Choosing operators to bound an observable: 6 electrons in 5 orbitals of performic acid with its O1–C–O3–O4 dihedral at 60°

Performic acid (CH₂O₃, SMILES O=COO, with its heavy atoms numbered from the left), turned about its C–O3 bond so that the dihedral O1–C–O3–O4 is 60° (from 0°). Bond lengths in Å: O1–C 1.20; C–O3 1.32. We keep 6 electrons in 5 delocalized RHF/6-31G orbitals, named by their main parts, and freeze the other 26. Filled in the mean field: 1 = σ(C–O3), 2 = p(O3) + π(O1–C), 3 = p(O3) − π(O1–C). Empty: 4 = π*(O1–C), 5 = σ*(C–O3).

Let a_p and b_p remove an up and a down electron from orbital p, and E_pq = a_p†a_q + b_p†b_q. Then H = Σ h_pq E_pq + ½ Σ (pq|rs) (E_pq E_rs − δ_qr E_ps) is defined by these rounded integrals, with h_pq = h_qp and (pq|rs) = (qp|rs) = (rs|pq). Any others are set to zero. That can drop small repulsion integrals, apart from their mean field, which we add to h. With that and the rounding, this H is only a model of the active space. Energies are in millihartree.
h11 = −4043, h22 = −2928, h33 = −2649, h44 = −2257, h55 = −2549, h12 = 17, h14 = −25, h15 = 282, h23 = −372, h24 = 47, h34 = −204, h35 = 12, h45 = 18
(11|11) = 869, (11|22) = 556, (11|33) = 462, (11|44) = 448, (11|55) = 717, (22|22) = 502, (22|33) = 458, (22|44) = 415, (22|55) = 509, (33|33) = 473, (33|44) = 447, (33|55) = 449, (44|44) = 551, (44|55) = 483, (55|55) = 670
(12|12) = 50, (13|13) = 26, (14|14) = 17, (15|15) = 172, (23|23) = 192, (24|24) = 70, (25|25) = 23, (34|34) = 108, (35|35) = 16, (45|45) = 30
(11|14) = 8, (11|15) = −102, (11|23) = 152, (11|24) = −33, (11|34) = 94, (11|35) = −5, (11|45) = −13, (22|12) = −4, (22|14) = 6, (22|15) = −69, (22|23) = 97, (22|24) = 14, (22|34) = 31, (22|45) = −3, (33|12) = −3, (33|15) = −33, (33|24) = 42, (33|34) = −37, (33|35) = −4, (44|13) = −4, (44|14) = −7, (44|15) = 71, (44|23) = −89, (44|24) = −26, (44|25) = −3, (44|34) = −13, (44|45) = 3, (55|12) = −4, (55|14) = 5, (55|15) = −29, (55|23) = 81, (55|24) = −42, (55|34) = 76, (55|45) = −3
(12|13) = 29, (12|14) = −6, (12|24) = −4, (12|25) = −13, (12|34) = 5, (12|35) = −23, (12|45) = −20, (13|14) = 8, (13|15) = −5, (13|23) = 7, (13|25) = −19, (13|35) = −11, (14|15) = −13, (14|23) = 11, (14|24) = 3, (14|25) = −13, (14|35) = 4, (14|45) = 17, (15|23) = −112, (15|24) = −46, (15|25) = −5, (15|34) = −7, (15|45) = 6, (23|25) = 3, (23|34) = 85, (23|45) = −7, (24|34) = −68, (25|35) = 7, (25|45) = −9, (34|45) = −3, (35|45) = 12

E₀ is the lowest energy of this finite-basis H for 6 electrons with total spin 0. ⟨H⟩ is linear in the moments γ_pq = ⟨E_pq⟩ and Γ(pq|rs) = ⟨E_pq E_rs⟩ − δ_qr γ_ps, the spin-free one- and two-electron reduced density matrices (RDMs). As H is real, we can take the state to be real, with γ_pq = γ_qp and Γ(pq|rs) = Γ(rs|pq) = Γ(qp|sr). Minimizing ⟨H⟩ over all values of the moments that meet a chosen set of necessary conditions is a semidefinite program, and gives a lower bound (the variational 2-RDM method, or bootstrap).

Our operators are the excitations E_pq, the triplet excitations M_pq = √6 b_p†a_q, the singlet pairs S_pq = b_q a_p + b_p a_q, the triplet pairs T_pq = √6 a_q a_p, the hole pairs S† and T†, and c_p = √2 a_p and c†. The square roots only clear fractions. Averaging a state over all directions of its spin leaves γ and Γ unchanged, so we always do so, for trial states too. Then γ and Γ determine the averages of our operators' products. Normal ordering gives
⟨E_pq†E_rs⟩ = δ_pr γ_qs + Γ(qp|rs)
⟨M_pq†M_rs⟩ = 3δ_pr γ_qs − Γ(qp|rs) − 2Γ(qs|rp)
⟨S_pq†S_rs⟩ = Γ(pr|qs) + Γ(ps|qr)
⟨T_pq†T_rs⟩ = Γ(pr|qs) − Γ(ps|qr)
For holes, add 2δ_pq w_rs + 2δ_rs w_pq − δ_ps w_rq − δ_rq w_ps to each Γ(pq|rs), where w = δ − γ.

The N-representability conditions that we impose are:
- Sum rules, two for the number of electrons and one for the total spin: Σ γ_pp = 6, Σ_r Γ(pq|rr) = 5γ_pq and Σ_r Γ(pr|rq) = −γ_pq.
- Box bounds: 0 ≤ γ_pp ≤ 2, 0 ≤ Γ(pp|qq) ≤ 4, and any other γ is within ±1 and Γ within ±2.
- ⟨A†A⟩ ≥ 0 for each single operator A above.
- The square O†O has ⟨O†O⟩ ≥ 0 for every real combination O of the operators in a chosen basis, so that their moment matrix ⟨A†B⟩ is positive semidefinite. It has a block for each type of operator, and the constant 1 counts as type E. Complete blocks give the P (S, T), Q (S†, T†) and G (E, M) conditions.

This H is small enough to diagonalize, so we do that first. To make a trial state, we take the main kets of the exact lowest state, and optimize and round their amplitudes. This trial state, which we don't normalize, gives an upper bound. In its kets, pq creates the singlet pair a_p†b_q† + a_q†b_p†, and pp creates a_p†b_p†.
ψ = 200|11 22 33⟩ − 25|11 22 44⟩ − 16|11 23 44⟩ − 13|11 33 44⟩ − 13|22 33 55⟩ − 5|11 24 33⟩ + 4|11 22 34⟩ + 3|15 24 33⟩ − 2|11 33 55⟩ − 2|12 33 45⟩ + 2|22 44 55⟩ + |11 23 55⟩ − |14 22 35⟩ + |22 33 45⟩ − |22 34 55⟩ + |23 44 55⟩ + |33 44 55⟩
Its energy is U ≈ −12072.164, and its correlation energy, counted from its first ket, is 44. The orbitals hold 1.99, 1.98, 1.96, 0.07 and 0.01 electrons, each rounded separately. By the gap we mean U minus the lower bound, and by a gain or loss a rise or fall of the lower bound. We also solve with complete blocks beforehand, and use that bound and E₀ to judge our progress and decide when to stop.

We want to bound X = γ33 − Γ(33|33) in the lowest state with this number and spin. It is the probability that orbital 3 holds exactly one electron, and is 0.0133 in ψ. That lowest state has ⟨H⟩ ≤ U, so we add that to the conditions, and find the least and the greatest X that they allow. We start from 79 operators, add 5 by a greedy search for the energy's bound, and drop 35 that add little to it. That gives this basis:
Block E: all but E11, E21, E25, E42 and E52
Block M: all but M11, M12, M21, M23, M24, M32, M42, M45 and M52
Block S: S11, S22, S44, S55
Block S†: S11†, S15†, S22†, S33†, S34†, S35†, S44†, S55†

We first find the interval that complete blocks allow, so that we can stop if ours gets nearly as narrow. At each step we look for single operators or groups of up to three that would rule out the solution at either end, and shortlist them by cheap estimates that use ψ. We try each candidate by solving for both ends again, and keep the one that narrows the interval most per operator. Those that we show or work through are picked afterwards: the winner, the best for each end and for the energy, and a sample that favours the better ones. We give each with the lowest eigenvalue that its block would have at each end's solution, and with what it would gain for the energy's own lower bound. The ends are rounded outwards, and their rises and falls follow from the rounded ends. Choices are made before rounding, and ties or very near ties are broken arbitrarily. Gains, losses and computed bounds follow from the rounded gaps, so a very small gain or loss shows as zero. Moments, matrix entries, weights and other diagnostics are each rounded from unrounded values, so they can disagree in the last digits, or show as zero when small. Numbers are computed in floating point unless they are called proved. Proved bounds are also rounded outwards, and the proof rounds U up. By the minimizer we mean the optimal moments, taken near their analytic centre if they aren't unique.

Step 1. Now 0.000 ≤ X ≤ 0.307, and the gap is 55.6. We try 22 candidates, and show 7.
The solution with the greatest X has Γ(22|33) = 3.09 (3.88 in ψ), Γ(24|34) = 0.53 (0.15 in ψ; coefficient −136 in ⟨H⟩, counting every term with this moment), γ44 = 0.45 (0.07 in ψ), γ22 = 1.85, γ33 = 1.68, Γ(23|32) = −1.56 and Γ(44|44) = 0.06. For O = S23† − 0.4 S44†,
⟨O†O⟩ = [2 − γ22 − γ33 + Γ(22|33) + Γ(23|32)] + 0.16[4 − 4γ44 + 2Γ(44|44)] − 1.6Γ(24|34) = 0.00 + 0.37 − 0.85 = −0.48, against 0.40 in ψ.
add | eigenvalue at the least X | at the greatest | rise of the least X | fall of the greatest | gain for the energy
E21 | −0.16 | −0.11 | 0.000 | 0.021 | 7.1
E25 | −0.25 | −0.39 | 0.000 | 0.058 | 3.4
E42 | −0.30 | −0.17 | 0.000 | 0.095 | 26.5
M45 | −0.16 | −0.29 | 0.000 | 0.037 | 0.4
S12† | −0.074 | −0.083 | 0.000 | 0.006 | 0.2
S23† | −0.52 | −0.57 | 0.000 | 0.112 | 20.6
T23†, T24†, T34† | −0.067 | −0.29 | 0.000 | 0.039 | 0.7
We keep S23†, which puts a singlet pair into p(O3) + π(O1–C) and p(O3) − π(O1–C).

Step 2. Now 0.000 ≤ X ≤ 0.195, and the gap is 35.0. We try 26 candidates, and show 6.
The solution with the least X has Γ(11|22) = 3.70 (3.93 in ψ) and Γ(13|25) = 0.10 (0.00 in ψ; coefficient −38 in ⟨H⟩). For A = S12† and B = S35†,
⟨A†A⟩ = 2 − γ11 − γ22 + Γ(11|22) + Γ(12|21) = 0.027
⟨A†B⟩ = Γ(13|25) + Γ(15|23) = 0.085, ⟨B†B⟩ = 2 − γ33 − γ55 + Γ(33|55) + Γ(35|53) = 0.07
So O = A − 0.8B has ⟨O†O⟩ = −0.064, against 0.032 in ψ.
add | at the least | at the greatest | rise | fall | energy
E25 | −0.12 | −0.19 | 0.000 | 0.021 | 1.8
E42 | −0.12 | −0.15 | 0.000 | 0.070 | 15.6
M23, M24, M42 | −0.61 | −0.70 | 0.000 | 0.098 | 14.1
S23 | 0.014 | −0.049 | 0.000 | 0.002 | 0.3
S24, S34 | −0.071 | −0.14 | 0.000 | 0.008 | 5.1
S12† | −0.050 | −0.058 | 0.000 | 0.003 | 0.2
We keep E42, which moves an electron from p(O3) + π(O1–C) to π*(O1–C).

Step 3. Now 0.0000 ≤ X ≤ 0.1250, and the gap is 19.38. We try 21 candidates, and show 8.
The solution with the greatest X has Γ(14|25) = 0.48 (−0.01 in ψ; coefficient −26 in ⟨H⟩), γ11 = 1.97, γ55 = 0.04, Γ(14|41) = −0.19 and Γ(25|52) = −0.04. For O = E25 − 0.2 E41,
⟨O†O⟩ = [γ55 + Γ(25|52)] + 0.04[γ11 + Γ(14|41)] − 0.4Γ(14|25) = 0.000 + 0.071 − 0.192 = −0.121, against 0.081 in ψ.
add | at the least | at the greatest | rise | fall | energy
E21 | −0.21 | −0.19 | 0.0000 | 0.0314 | 7.89
E25 | −0.18 | −0.19 | 0.0000 | 0.0437 | 6.33
E52 | −0.16 | −0.11 | 0.0000 | 0.0171 | 2.40
M45 | −0.11 | −0.086 | 0.0000 | 0.0042 | 1.06
S33 | −0.038 | −0.0078 | 0.0000 | 0.0005 | 0.20
S13† | −0.0041 | −0.034 | 0.0000 | 0.0010 | 0.09
S13†, S25† | −0.23 | −0.24 | 0.0000 | 0.0293 | 6.50
T13†, T25†, T45† | −0.18 | −0.13 | 0.0000 | 0.0127 | 4.24
We keep E25, which moves an electron from σ*(C–O3) to p(O3) + π(O1–C).

Step 4. Now 0.0000 ≤ X ≤ 0.0813, and the gap is 13.05. We try 22 candidates, and show 8.
The solution with the greatest X has Γ(12|35) = 0.19 (0.00 in ψ; coefficient −46 in ⟨H⟩), γ11 = 1.98, γ55 = 0.02, Γ(12|21) = −1.92 and Γ(35|53) = 0.00. For O = E35 − 0.9 E21,
⟨O†O⟩ = [γ55 + Γ(35|53)] + 0.81[γ11 + Γ(12|21)] − 1.8Γ(12|35) = 0.02 + 0.05 − 0.34 = −0.27, against 0.022 in ψ.
add | at the least | at the greatest | rise | fall | energy
E21 | −0.20 | −0.16 | 0.0000 | 0.0231 | 6.37
E52 | −0.018 | −0.0073 | 0.0000 | 0.0023 | 0.54
M12 | −0.017 | −0.024 | 0.0000 | 0.0015 | 0.21
M21 | −0.18 | −0.16 | 0.0000 | 0.0130 | 4.86
M23 | −0.40 | −0.39 | 0.0000 | 0.0290 | 5.71
M24 | −0.10 | −0.10 | 0.0000 | 0.0089 | 1.26
M45 | −0.027 | −0.039 | 0.0000 | 0.0020 | 0.31
S24 | 0.0095 | −0.0092 | 0.0000 | 0.0006 | 0.06
We keep M23, which moves an electron from p(O3) − π(O1–C) to p(O3) + π(O1–C) and flips its spin.

Step 5. Now 0.0000 ≤ X ≤ 0.0523, and the gap is 7.34. We try 22 candidates, and show 6.
The solution with the greatest X has γ34 = 0.08 (0.03 in ψ; coefficient −408 in ⟨H⟩) and Γ(22|44) = 0.17 (0.09 in ψ). For A = M24, B = M23 and C = M34,
⟨A†A⟩ = 3γ44 − 2Γ(22|44) − Γ(24|42) = 0.13
⟨A†B⟩ = 3γ34 − 2Γ(22|34) − Γ(23|42) = 0.05, ⟨B†B⟩ = 3γ33 − 2Γ(22|33) − Γ(23|32) = 0.06
⟨A†C⟩ = −2Γ(23|44) − Γ(24|43) = −0.16, ⟨B†C⟩ = −3Γ(23|43) = 0.07, ⟨C†C⟩ = 3γ44 − 2Γ(33|44) − Γ(34|43) = 0.19
So O = A − 0.9B + 0.9C has ⟨O†O⟩ = −0.16, against 0.026 in ψ.
add | at the least | at the greatest | rise | fall | energy
E52 | −0.019 | −0.011 | 0.0000 | 0.0026 | 0.66
M21 | −0.12 | −0.054 | 0.0000 | 0.0008 | 0.18
M24 | −0.084 | −0.11 | 0.0000 | 0.0084 | 0.96
M32 | −0.030 | −0.026 | 0.0002 | 0.0051 | 0.60
M42 | −0.065 | −0.067 | 0.0000 | 0.0076 | 1.48
M52 | −0.042 | −0.020 | 0.0000 | 0.0017 | 0.58
We keep M24, which moves an electron from π*(O1–C) to p(O3) + π(O1–C) and flips its spin.

Step 6. Now 0.0000 ≤ X ≤ 0.0439, and the gap is 6.38. We try 24 candidates, and show 8.
The solution with the least X has γ23 = 0.014 (0.030 in ψ; coefficient −744 in ⟨H⟩). For A = T24† and B = T34†,
⟨A†A⟩ = 6 − 3γ22 − 3γ44 + Γ(22|44) − Γ(24|42) = 0.002
⟨A†B⟩ = −3γ23 + Γ(23|44) − Γ(24|43) = 0.010, ⟨B†B⟩ = 6 − 3γ33 − 3γ44 + Γ(33|44) − Γ(34|43) = 0.001
So O = A − B has ⟨O†O⟩ = −0.017, against 0.0016 in ψ.
add | at the least | at the greatest | rise | fall | energy
E21 | −0.059 | −0.032 | 0.0000 | 0.0052 | 1.51
M32 | −0.026 | −0.018 | 0.0007 | 0.0018 | 0.42
M42 | −0.052 | −0.052 | 0.0000 | 0.0038 | 0.88
S12, S45 | −0.018 | −0.016 | 0.0000 | 0.0009 | 0.27
S24, S34 | −0.0032 | −0.022 | 0.0000 | 0.0005 | 0.05
S14† | −0.0015 | −0.0049 | 0.0000 | 0.0003 | 0.15
T14†, T15†, T25† | −0.0093 | −0.0075 | 0.0000 | 0.0008 | 0.29
T24†, T34† | −0.0088 | −0.00051 | 0.0000 | 0.0000 | 0.00
We keep E21, which moves an electron from σ(C–O3) to p(O3) + π(O1–C).

Step 7. Now 0.0000 ≤ X ≤ 0.0387, and the gap is 4.87. We try 22 candidates, and show 8.
The solution with the greatest X has γ33 = 1.929 (1.956 in ψ) and Γ(23|32) = −1.86 (−1.92 in ψ; coefficient 192 in ⟨H⟩). For A = M23, B = M32 and C = M34,
⟨A†A⟩ = 3γ33 − 2Γ(22|33) − Γ(23|32) = 0.0365
⟨A†B⟩ = −3Γ(23|23) = −0.0546, ⟨B†B⟩ = 3γ22 − 2Γ(22|33) − Γ(23|32) = 0.1203
⟨A†C⟩ = −3Γ(23|43) = 0.0298, ⟨B†C⟩ = 3γ24 − Γ(23|34) − 2Γ(24|33) = 0.0393, ⟨C†C⟩ = 3γ44 − 2Γ(33|44) − Γ(34|43) = 0.184
So O = A + 0.5B − 0.28C has ⟨O†O⟩ = −0.0013, against 0.0077 in ψ.
add | at the least | at the greatest | rise | fall | energy
E52 | −0.011 | −0.0076 | 0.0000 | 0.0022 | 0.54
M32 | −0.021 | −0.010 | 0.0013 | 0.0012 | 0.58
M42 | −0.040 | −0.041 | 0.0005 | 0.0028 | 1.21
S24, S34 | −0.0095 | −0.034 | 0.0000 | 0.0013 | 0.22
S13† | −0.0072 | −0.0043 | 0.0000 | 0.0001 | 0.03
S45† | −0.00088 | −0.0015 | 0.0000 | 0.0003 | 0.06
T15†, T24† | −0.0066 | −0.0043 | 0.0000 | 0.0009 | 0.28
T24†, T34† | −0.0068 | −0.0013 | 0.0000 | 0.0000 | 0.15
We keep M42, which moves an electron from p(O3) + π(O1–C) to π*(O1–C) and flips its spin.

Step 8. Now 0.0005 ≤ X ≤ 0.0359, and the gap is 3.66. We try 24 candidates, and show 8.
The solution with the greatest X has Γ(13|13) = 0.009 (0.000 in ψ; coefficient 26 in ⟨H⟩) and Γ(33|33) = 1.90 (1.94 in ψ). For A = S11†, B = S33†, C = S55† and D = S45†,
⟨A†A⟩ = 4 − 4γ11 + 2Γ(11|11) = 0.02120
⟨A†B⟩ = 2Γ(13|13) = 0.0179, ⟨B†B⟩ = 4 − 4γ33 + 2Γ(33|33) = 0.065
⟨A†C⟩ = 2Γ(15|15) = −0.2665, ⟨B†C⟩ = 2Γ(35|35) = −0.051, ⟨C†C⟩ = 4 − 4γ55 + 2Γ(55|55) = 3.97
⟨A†D⟩ = 2Γ(14|15) = 0.041, ⟨B†D⟩ = 2Γ(34|35) = −0.011, ⟨C†D⟩ = −2γ45 + 2Γ(45|55) = 0.00, ⟨D†D⟩ = 2 − γ44 − γ55 + Γ(44|55) + Γ(45|54) = 1.89
So O = A − 0.2B + 0.06C − 0.02D has ⟨O†O⟩ = −0.00080, against 0.0029 in ψ.
add | at the least | at the greatest | rise | fall | energy
M21 | −0.0024 | −0.0021 | 0.0000 | 0.0002 | 0.02
M32 | −0.021 | −0.0088 | 0.0018 | 0.0018 | 0.35
M52 | −0.012 | −0.016 | 0.0003 | 0.0019 | 0.31
S24 | −0.0013 | −0.0018 | 0.0000 | 0.0002 | 0.04
S12† | −0.0089 | −0.0070 | 0.0001 | 0.0006 | 0.07
S24† | −0.0063 | −0.0058 | 0.0005 | 0.0015 | 0.38
S45† | −0.00081 | −0.0011 | 0.0000 | 0.0003 | 0.05
T12†, T13†, T45† | −0.0076 | −0.0022 | 0.0003 | 0.0002 | 0.21
We keep M32, which moves an electron from p(O3) + π(O1–C) to p(O3) − π(O1–C) and flips its spin.

Step 9. Now 0.0023 ≤ X ≤ 0.0341, and the gap is 3.31. We try 23 candidates, and show 10.
The solution with the greatest X has Γ(25|25) = −0.07 (−0.02 in ψ; coefficient 23 in ⟨H⟩) and Γ(14|25) = 0.04 (−0.01 in ψ; coefficient −26 in ⟨H⟩). For A = E25, B = E52 and C = E41,
⟨A†A⟩ = γ55 + Γ(25|52) = 0.0019
⟨A†B⟩ = Γ(25|25) = −0.071, ⟨B†B⟩ = γ22 + Γ(25|52) = 1.95
⟨A†C⟩ = Γ(14|25) = 0.036, ⟨B†C⟩ = Γ(14|52) = 0.00, ⟨C†C⟩ = γ11 + Γ(14|41) = 1.89
So O = A + 0.04B − 0.02C has ⟨O†O⟩ = −0.0013, against 0.0031 in ψ.
add | at the least | at the greatest | rise | fall | energy
E52 | −0.0029 | −0.0037 | 0.0003 | 0.0011 | 0.32
M52 | −0.0092 | −0.012 | 0.0003 | 0.0014 | 0.30
S12 | −0.0018 | −0.0018 | 0.0001 | 0.0002 | 0.03
S24 | −0.0022 | −0.0014 | 0.0001 | 0.0001 | 0.03
S33 | −0.016 | −0.0019 | 0.0003 | 0.0002 | 0.09
S34 | −0.017 | −0.0076 | 0.0003 | 0.0004 | 0.16
S13† | −0.0017 | −0.0077 | 0.0001 | 0.0002 | 0.03
S24† | −0.0047 | −0.0032 | 0.0003 | 0.0006 | 0.19
S45† | −0.00046 | −0.0010 | 0.0001 | 0.0002 | 0.04
T12†, T13† | −0.0057 | −0.0013 | 0.0002 | 0.0000 | 0.04
We keep M52, which moves an electron from p(O3) + π(O1–C) to σ*(C–O3) and flips its spin.

Step 10. Now 0.0026 ≤ X ≤ 0.0327, and the gap is 3.01. We try 23 candidates, and show 6.
The solution with the greatest X has Γ(35|45) = −0.0096 (0.000 in ψ; coefficient 24 in ⟨H⟩), Γ(11|11) = 1.99, Γ(13|14) = 0.003, Γ(15|15) = −0.136, Γ(33|44) = 0.080, Γ(34|43) = −0.032 and Γ(55|55) = 0.0113. For O = S55 + 0.4 S34 + 0.07 S11,
⟨O†O⟩ = 2Γ(55|55) + 0.16[Γ(33|44) + Γ(34|43)] + 0.0098Γ(11|11) + 1.6Γ(35|45) + 0.28Γ(15|15) + 0.112Γ(13|14) = 0.0226 + 0.0077 + 0.0195 − 0.0154 − 0.0381 + 0.0003 = −0.0034, against 0.0052 in ψ.
add | at the least | at the greatest | rise | fall | energy
S24, S33, S34 | −0.029 | −0.022 | 0.0005 | 0.0010 | 0.30
S33 | −0.014 | −0.0025 | 0.0001 | 0.0002 | 0.07
S34 | −0.016 | −0.0083 | 0.0002 | 0.0005 | 0.15
S24† | −0.0045 | −0.0037 | 0.0003 | 0.0008 | 0.18
S25† | −0.00052 | −0.00043 | 0.0000 | 0.0000 | 0.02
S45† | −0.00053 | −0.00085 | 0.0000 | 0.0002 | 0.06
We keep S24†, which puts a singlet pair into p(O3) + π(O1–C) and π*(O1–C).

Step 11. Now 0.0029 ≤ X ≤ 0.0319, and the gap is 2.825. We try 23 candidates, and show 7.
The solution with the greatest X has γ44 = 0.101 (0.067 in ψ). For A = T15† and B = T24†,
⟨A†A⟩ = 6 − 3γ11 − 3γ55 + Γ(11|55) − Γ(15|51) = 0
⟨A†B⟩ = Γ(12|54) − Γ(14|52) = 0.0029, ⟨B†B⟩ = 6 − 3γ22 − 3γ44 + Γ(22|44) − Γ(24|42) = 0
So O = A − B has ⟨O†O⟩ = −0.0058, against 0.0013 in ψ.
add | at the least | at the greatest | rise | fall | energy
E52 | −0.0013 | −0.0013 | 0.0001 | 0.0004 | 0.157
S23, S33 | −0.022 | −0.024 | 0.0007 | 0.0014 | 0.374
S24, S34 | −0.019 | −0.026 | 0.0002 | 0.0012 | 0.230
S33 | −0.017 | −0.0047 | 0.0003 | 0.0006 | 0.134
S34 | −0.013 | −0.010 | 0.0002 | 0.0007 | 0.145
S45† | −0.00070 | −0.00094 | 0.0000 | 0.0002 | 0.063
T15†, T24† | −0.0025 | −0.0029 | 0.0001 | 0.0004 | 0.137
We keep S23 and S33.

Step 12. Now 0.0036 ≤ X ≤ 0.0305, and the gap is 2.451. We try 21 candidates, and show 7.
The solution with the greatest X has γ44 = 0.098 (0.067 in ψ). For A = T15†, B = T24† and C = T14†,
⟨A†A⟩ = 6 − 3γ11 − 3γ55 + Γ(11|55) − Γ(15|51) = 0
⟨A†B⟩ = Γ(12|54) − Γ(14|52) = 0.0034, ⟨B†B⟩ = 6 − 3γ22 − 3γ44 + Γ(22|44) − Γ(24|42) = 0
⟨A†C⟩ = −3γ45 + Γ(11|45) − Γ(14|51) = 0.005, ⟨B†C⟩ = −3γ12 + Γ(12|44) − Γ(14|42) = −0.004, ⟨C†C⟩ = 6 − 3γ11 − 3γ44 + Γ(11|44) − Γ(14|41) = 0.020
So O = A − 0.9B − 0.4C has ⟨O†O⟩ = −0.010, against 0.0044 in ψ.
add | at the least | at the greatest | rise | fall | energy
E52 | −0.0012 | −0.0011 | 0.0001 | 0.0003 | 0.137
M21 | −0.0044 | −0.0034 | 0.0000 | 0.0001 | 0.031
M45 | −0.0060 | −0.0063 | 0.0001 | 0.0004 | 0.074
S34 | −0.011 | −0.0078 | 0.0001 | 0.0003 | 0.082
S45† | −0.00068 | −0.0010 | 0.0000 | 0.0002 | 0.055
T14†, T15†, T24† | −0.0045 | −0.0050 | 0.0005 | 0.0011 | 0.291
T15†, T24† | −0.0026 | −0.0034 | 0.0002 | 0.0005 | 0.176
We keep M45, which moves an electron from σ*(C–O3) to π*(O1–C) and flips its spin.

Step 13. Now 0.0037 ≤ X ≤ 0.0301, and the gap is 2.377. We try 19 candidates, and show 7.
The solution with the greatest X has Γ(35|45) = −0.010 (0.000 in ψ; coefficient 24 in ⟨H⟩) and Γ(23|44) = 0.088 (0.060 in ψ; coefficient −178 in ⟨H⟩). For A = S34, B = S55 and C = S24,
⟨A†A⟩ = Γ(33|44) + Γ(34|43) = 0.044
⟨A†B⟩ = 2Γ(35|45) = −0.020, ⟨B†B⟩ = 2Γ(55|55) = 0.022
⟨A†C⟩ = Γ(23|44) + Γ(24|43) = 0.042, ⟨B†C⟩ = 2Γ(25|45) = 0.015, ⟨C†C⟩ = Γ(22|44) + Γ(24|42) = 0.066
So O = A + B − 0.7C has ⟨O†O⟩ = −0.021, against 0.027 in ψ.
add | at the least | at the greatest | rise | fall | energy
S24, S34 | −0.015 | −0.022 | 0.0002 | 0.0008 | 0.156
E52 | −0.0012 | −0.0011 | 0.0001 | 0.0004 | 0.139
S15 | −0.000002 | −0.00039 | 0.0000 | 0.0001 | 0.000
S13† | −0.0019 | −0.0063 | 0.0000 | 0.0001 | 0.017
S14† | −0.0017 | −0.0012 | 0.0000 | 0.0002 | 0.022
S25† | −0.00080 | −0.0011 | 0.0000 | 0.0002 | 0.024
T15†, T24† | −0.0026 | −0.0047 | 0.0002 | 0.0007 | 0.185
We keep S24 and S34.

Step 14. Now 0.0039 ≤ X ≤ 0.0293, and the gap is 2.221. We try 20 candidates, and show 7.
The solution with the greatest X has Γ(25|53) = −0.0022 (0.0000 in ψ; coefficient 14 in ⟨H⟩) and Γ(25|25) = −0.045 (−0.019 in ψ; coefficient 23 in ⟨H⟩). For A = E25, B = E35 and C = E52,
⟨A†A⟩ = γ55 + Γ(25|52) = 0.00206
⟨A†B⟩ = Γ(25|53) = −0.00225, ⟨B†B⟩ = γ55 + Γ(35|53) = 0.0037
⟨A†C⟩ = Γ(25|25) = −0.045, ⟨B†C⟩ = Γ(25|35) = −0.011, ⟨C†C⟩ = γ22 + Γ(25|52) = 1.95
So O = A + 0.6B + 0.03C has ⟨O†O⟩ = −0.00065, against 0.00090 in ψ.
add | at the least | at the greatest | rise | fall | energy
T15†, T24† | −0.0031 | −0.0053 | 0.0003 | 0.0009 | 0.232
E52 | −0.0011 | −0.0012 | 0.0002 | 0.0004 | 0.143
S13 | −0.000003 | −0.00014 | 0.0000 | 0.0000 | 0.001
S25 | −0.000033 | −0.00016 | 0.0000 | 0.0000 | 0.000
S35 | −0.00025 | −0.00033 | 0.0000 | 0.0000 | 0.002
S25† | −0.0010 | −0.0016 | 0.0001 | 0.0001 | 0.014
T24†, T34† | −0.0018 | −0.0013 | 0.0001 | 0.0002 | 0.067
We keep T15† and T24†.

Step 15. Now 0.0042 ≤ X ≤ 0.0284, and the gap is 1.989. We try 21 candidates, and show 7.
The solution with the greatest X has Γ(33|33) = 1.911 (1.943 in ψ) and Γ(11|33) = 3.860 (3.893 in ψ). For A = S33†, B = S13† and C = S44†,
⟨A†A⟩ = 4 − 4γ33 + 2Γ(33|33) = 0.0643
⟨A†B⟩ = −2γ13 + 2Γ(13|33) = −0.0087, ⟨B†B⟩ = 2 − γ11 − γ33 + Γ(11|33) + Γ(13|31) = 0.003
⟨A†C⟩ = 2Γ(34|34) = −0.493, ⟨B†C⟩ = 2Γ(14|34) = 0.025, ⟨C†C⟩ = 4 − 4γ44 + 2Γ(44|44) = 3.80
So O = A + 0.8B + 0.12C has ⟨O†O⟩ = −0.0065, against 0.00034 in ψ.
add | at the least | at the greatest | rise | fall | energy
E52 | −0.00093 | −0.0010 | 0.0002 | 0.0006 | 0.134
M21 | −0.0057 | −0.0015 | 0.0001 | 0.0001 | 0.017
S35, S45 | −0.00044 | −0.00041 | 0.0000 | 0.0001 | 0.006
S13† | −0.0028 | −0.0071 | 0.0001 | 0.0002 | 0.020
T12†, T14†, T23† | −0.0025 | −0.0015 | 0.0002 | 0.0004 | 0.063
T14† | −0.0012 | −0.0013 | 0.0002 | 0.0004 | 0.060
T34† | −0.0018 | −0.0010 | 0.0001 | 0.0002 | 0.044
We keep E52, which moves an electron from p(O3) + π(O1–C) to σ*(C–O3).

Step 16. Now 0.0044 ≤ X ≤ 0.0278, and the gap is 1.855. We try 22 candidates, and show 10.
The solution with the greatest X has γ55 = 0.0122 (0.0108 in ψ). For A = T15† and B = T14†,
⟨A†A⟩ = 6 − 3γ11 − 3γ55 + Γ(11|55) − Γ(15|51) = 0
⟨A†B⟩ = −3γ45 + Γ(11|45) − Γ(14|51) = 0.0033, ⟨B†B⟩ = 6 − 3γ11 − 3γ44 + Γ(11|44) − Γ(14|41) = 0.023
So O = A − 0.1B has ⟨O†O⟩ = −0.00043, against 0.00077 in ψ.
add | at the least | at the greatest | rise | fall | energy
M12, M21 | −0.0073 | −0.0030 | 0.0001 | 0.0001 | 0.025
S12, S35, S45 | −0.00060 | −0.0011 | 0.0000 | 0.0000 | 0.008
S35 | −0.00022 | −0.00034 | 0.0000 | 0.0000 | 0.002
S12† | −0.0043 | −0.0045 | 0.0001 | 0.0001 | 0.021
S25† | −0.00091 | −0.0010 | 0.0001 | 0.0000 | 0.009
S45† | −0.00062 | −0.00072 | 0.0001 | 0.0001 | 0.035
T12† | −0.00030 | −0.000002 | 0.0000 | 0.0000 | 0.000
T14† | −0.0010 | −0.00083 | 0.0001 | 0.0002 | 0.051
T23† | −0.00025 | −0.00030 | 0.0000 | 0.0000 | 0.000
T34† | −0.0019 | −0.0011 | 0.0001 | 0.0001 | 0.049
We keep T14†, which puts a triplet pair into σ(C–O3) and π*(O1–C).

Step 17. Now 0.0045 ≤ X ≤ 0.0276, and the gap is 1.804. We try 25 candidates, and show 7.
The solution with the greatest X has γ44 = 0.093 (0.067 in ψ) and Γ(23|44) = 0.084 (0.060 in ψ; coefficient −178 in ⟨H⟩). For A = S34†, B = S24†, C = S14† and D = S44†,
⟨A†A⟩ = 2 − γ33 − γ44 + Γ(33|44) + Γ(34|43) = 0.00815
⟨A†B⟩ = −γ23 + Γ(23|44) + Γ(24|43) = −0.001845, ⟨B†B⟩ = 2 − γ22 − γ44 + Γ(22|44) + Γ(24|42) = 0.00424
⟨A†C⟩ = −γ13 + Γ(13|44) + Γ(14|43) = 0.00167, ⟨B†C⟩ = −γ12 + Γ(12|44) + Γ(14|42) = −0.00039, ⟨C†C⟩ = 2 − γ11 − γ44 + Γ(11|44) + Γ(14|41) = 0.0071
⟨A†D⟩ = −2γ34 + 2Γ(34|44) = −0.15921, ⟨B†D⟩ = −2γ24 + 2Γ(24|44) = 0.0866, ⟨C†D⟩ = −2γ14 + 2Γ(14|44) = −0.0115, ⟨D†D⟩ = 4 − 4γ44 + 2Γ(44|44) = 3.802
So O = A − 0.8B − 0.2C + 0.06D has ⟨O†O⟩ = −0.00015, against 0.0034 in ψ.
add | at the least | at the greatest | rise | fall | energy
S13, S35, S45 | −0.00038 | −0.00038 | 0.0001 | 0.0001 | 0.008
S12†, S13† | −0.0045 | −0.0067 | 0.0002 | 0.0002 | 0.035
S12†, S13†, S14† | −0.0050 | −0.0068 | 0.0002 | 0.0003 | 0.049
S13† | −0.0029 | −0.0043 | 0.0001 | 0.0001 | 0.017
S14† | −0.00069 | −0.00021 | 0.0001 | 0.0001 | 0.004
T12†, T13†, T45† | −0.0030 | −0.0013 | 0.0002 | 0.0002 | 0.056
T34† | −0.0023 | −0.0015 | 0.0002 | 0.0003 | 0.072
We keep T34†, which puts a triplet pair into p(O3) − π(O1–C) and π*(O1–C).

We have added 20 operators. We stop here, because little is left to gain in this way. A greedy search for the energy's bound, in which we allow larger groups, would have added E21, E25, E42, E52, M24, M42, M45, M52, S23, S24, S33, S34, S12†, S13†, S23†, S24†, T14†, T15†, T24† and T34† instead.
basis | least X | greatest X | energy's gap
chosen for X | 0.0047 | 0.0273 | 1.732
chosen for the energy | 0.0032 | 0.0275 | 1.717
complete | 0.0052 | 0.0265 | 1.486

For a proof, we bound H + fX from below with our basis, where 1/|f| is about the multiplier of the energy condition at each end. The certificates, rounded to rational numbers and verified in exact arithmetic, prove that in every state with this number and spin:
⟨H⟩ + 590X ≥ −12069.334, so ⟨H⟩ ≤ −12072.163 gives X ≥ 0.0047.
⟨H⟩ − 210X ≥ −12077.887, so ⟨H⟩ ≤ −12072.163 gives X ≤ 0.0273.
So we have proved 0.0047 ≤ X ≤ 0.0273 in the lowest state of this H with this number and spin. The exact state from our earlier diagonalization has X ≈ 0.0132.